Building a superpotential for the attractive Hellmann potential in two dimensions, one function at a time

In the continuum in two dimensions, H = −½∇² + V(r) in atomic units, with V(r) = −(1 + 10e^(−2r))/r. Bound the lowest level E with m = 0 and with |m| = 1 by factorizing H. Errors are relative to the binding energy.

Bounds are rounded outwards (lower ones down, upper ones up). Errors come from the printed numbers, unless stated otherwise.

For m = 0 and any φ(r), let A = d/dr − 1/(2r) + φ. On reduced radial functions H = ½A†A + L, where L = V + ½(φ′ + φ/r − φ²), so E ≥ inf L (Barta), as A†A ≥ 0. If the solution of Au = 0 has a finite norm and energy, it gives the upper bound ⟨L⟩. Maximizing inf L is a convex problem. Of 27 candidate terms, each step adds the one that does best and can be rounded and proved in interval arithmetic, with near ties going to the shorter formula. A few of the others, picked by rank, are compared with it, using unrounded and uncertified optima. The tables give each step's bounds, L at a few radii, and the time to round and prove the lower bound. Errors are measured from the middle of the node count's interval.

1. Alone, a constant leaves an error of 8.6%. Using 1/(0.2 + r) instead would make it 2.6 times as large, and using e^(−5r) instead would make it 2.9 times as large. With φ = 22, L = 10/r − 242 − 10e^(−2r)/r ≥ −242, tightest at r = ∞. Here u = √r exp(−22r).
2. Adding 1/(0.2 + r) removes 93% of the error. That gain would be 99% as large with e^(−5r), under 1% with r/(0.04 + r²) and under 1% with 1/r. With φ = 21.17 + 0.18/(0.2 + r), L = 9.585/r − 224.08445 + 0.09/(r(0.2 + r)) − 3.8106/(0.2 + r) − 0.1062/(0.2 + r)² − 10e^(−2r)/r ≥ −224.3, tightest at r ≈ 0.020. Here u = √r (0.2 + r)^(−0.18) exp(−21.17r).
3. Adding r e^(−5r) removes 99% of the error. That gain would be 89% as large with r e^(−25r²), 79% with r/√(0.0025 + r²) and under 1% with 1/√r. With φ = 21.1 + 0.1803/(0.2 + r) + 3.5r e^(−5r), L = 9.55/r − 222.605 + 0.09015/(r(0.2 + r)) − 3.80433/(0.2 + r) − 0.106404045/(0.2 + r)² − 10e^(−2r)/r + 3.5e^(−5r) − 82.6r e^(−5r) − 0.63105r e^(−5r)/(0.2 + r) − 6.125r²e^(−10r) ≥ −222.891, tightest at r ≈ 0.012 and 0.077.
4. Adding r e^(−50r) removes 49% of the error. That gain would be 96% as large with r/√(0.0004 + r²). With φ = 21.11 + 0.178/(0.2 + r) + 3.45r e^(−5r) + 0.16r e^(−50r), φ′ = −4.45/(1 + 5r)² + 3.45(1 − 5r)e^(−5r) + (0.16 − 8r)e^(−50r) and L ≥ −222.881, tightest at r ≈ 0.021 and 0.068.

A validated node count gives −222.870614 < E < −222.870612.
step | lower | error | upper | error | L(0.002) | L(0.016) | L(0.038) | L(0.077) | L(0.2) | time
1 | −242 | 8.6% | −222.8695 | 0.00050% | −222 | −222 | −223 | −223 | −226 | 8 ms
2 | −224.3 | 0.64% | −222.8675 | 0.0014% | −210.3 | −224.2 | −223.7 | −221.9 | −218.7 | 60 ms
3 | −222.891 | 0.0091% | −222.8706047 | 3.7×10⁻⁶% | −222.647 | −222.888 | −222.874 | −222.890 | −222.359 | 0.1 s
4 | −222.881 | 0.0047% | −222.8706043 | 3.9×10⁻⁶% | −222.851 | −222.880 | −222.878 | −222.880 | −222.363 | 0.2 s

Refitting without one term multiplies the final unrounded error by 140 (a constant), 1900 (1/(0.2 + r)), 140 (r e^(−5r)) and 2.0 (r e^(−50r)).

For |m| = 1, L = V + ½(φ′ + 3φ/r − φ²).

1. Alone, 1/(1 + r) leaves an error of 18%. Using e^(−r) instead would make it 1.3 times as large, and using 1/√r instead would make it 5.0 times as large. With φ = 8.4/(1 + r), L = −1/r + 12.6/(r(1 + r)) − 39.48/(1 + r)² − 10e^(−2r)/r ≥ −13.5, tightest at r ≈ 0.20. Here u = r^(3/2) (1 + r)^(−8.4).
2. Adding r e^(−r) removes 97% of the error. That gain would be 99% as large with e^(−2r). With φ = 7.34/(1 + r) + 4.87r e^(−r), L = −1/r + 11.01/(r(1 + r)) − 30.6078/(1 + r)² + 9.74e^(−r) − 2.435r e^(−r) − 35.7458r e^(−r)/(1 + r) − 10e^(−2r)/r − 11.85845r²e^(−2r) ≥ −11.531, tightest at r ≈ 0.075 and 0.31. Here u = r^(3/2) (1 + r)^(−7.34) exp(4.87e^(−r) + 4.87r e^(−r)).
3. Adding a constant removes 71% of the error. That gain would be 91% as large with r e^(−4r²). With φ = 4.4/(1 + r) + 1.83r e^(−r) + 2.9566, L = 3.4349/r − 4.37074178 + 6.6/(r(1 + r)) − 13.00904/(1 + r) − 11.88/(1 + r)² + 3.66e^(−r) − 6.325578r e^(−r) − 8.052r e^(−r)/(1 + r) − 10e^(−2r)/r − 1.67445r²e^(−2r) ≥ −11.493, tightest at r ≈ 0.14 and 0.47.

A validated node count gives −11.4773332 < E < −11.4773331.
step | lower | error | upper | error | L(0.05) | L(0.15) | L(0.27) | L(0.46) | L(0.9) | time
1 | −13.5 | 18% | −11.26 | 1.9% | 3.2 | −12.9 | −13.0 | −10.6 | −6.5 | 20 ms
2 | −11.531 | 0.47% | −11.4748 | 0.022% | −11.512 | −11.514 | −11.527 | −11.471 | −10.39 | 60 ms
3 | −11.493 | 0.14% | −11.477261 | 0.00063% | −11.279 | −11.492 | −11.481 | −11.492 | −11.270 | 0.1 s

At step 3 the dual optimum (uncertified), the lowest-energy distribution that these terms can't rule out, puts probabilities 0.492 and 0.508 at r ≈ 0.145 and 0.458. Its ⟨r⟩ ≈ 0.304 and ⟨V⟩ ≈ −34.3 compare with the true 0.301 and −34.4.

These factorizations alone put the excitation energy between 211.377 and 211.404.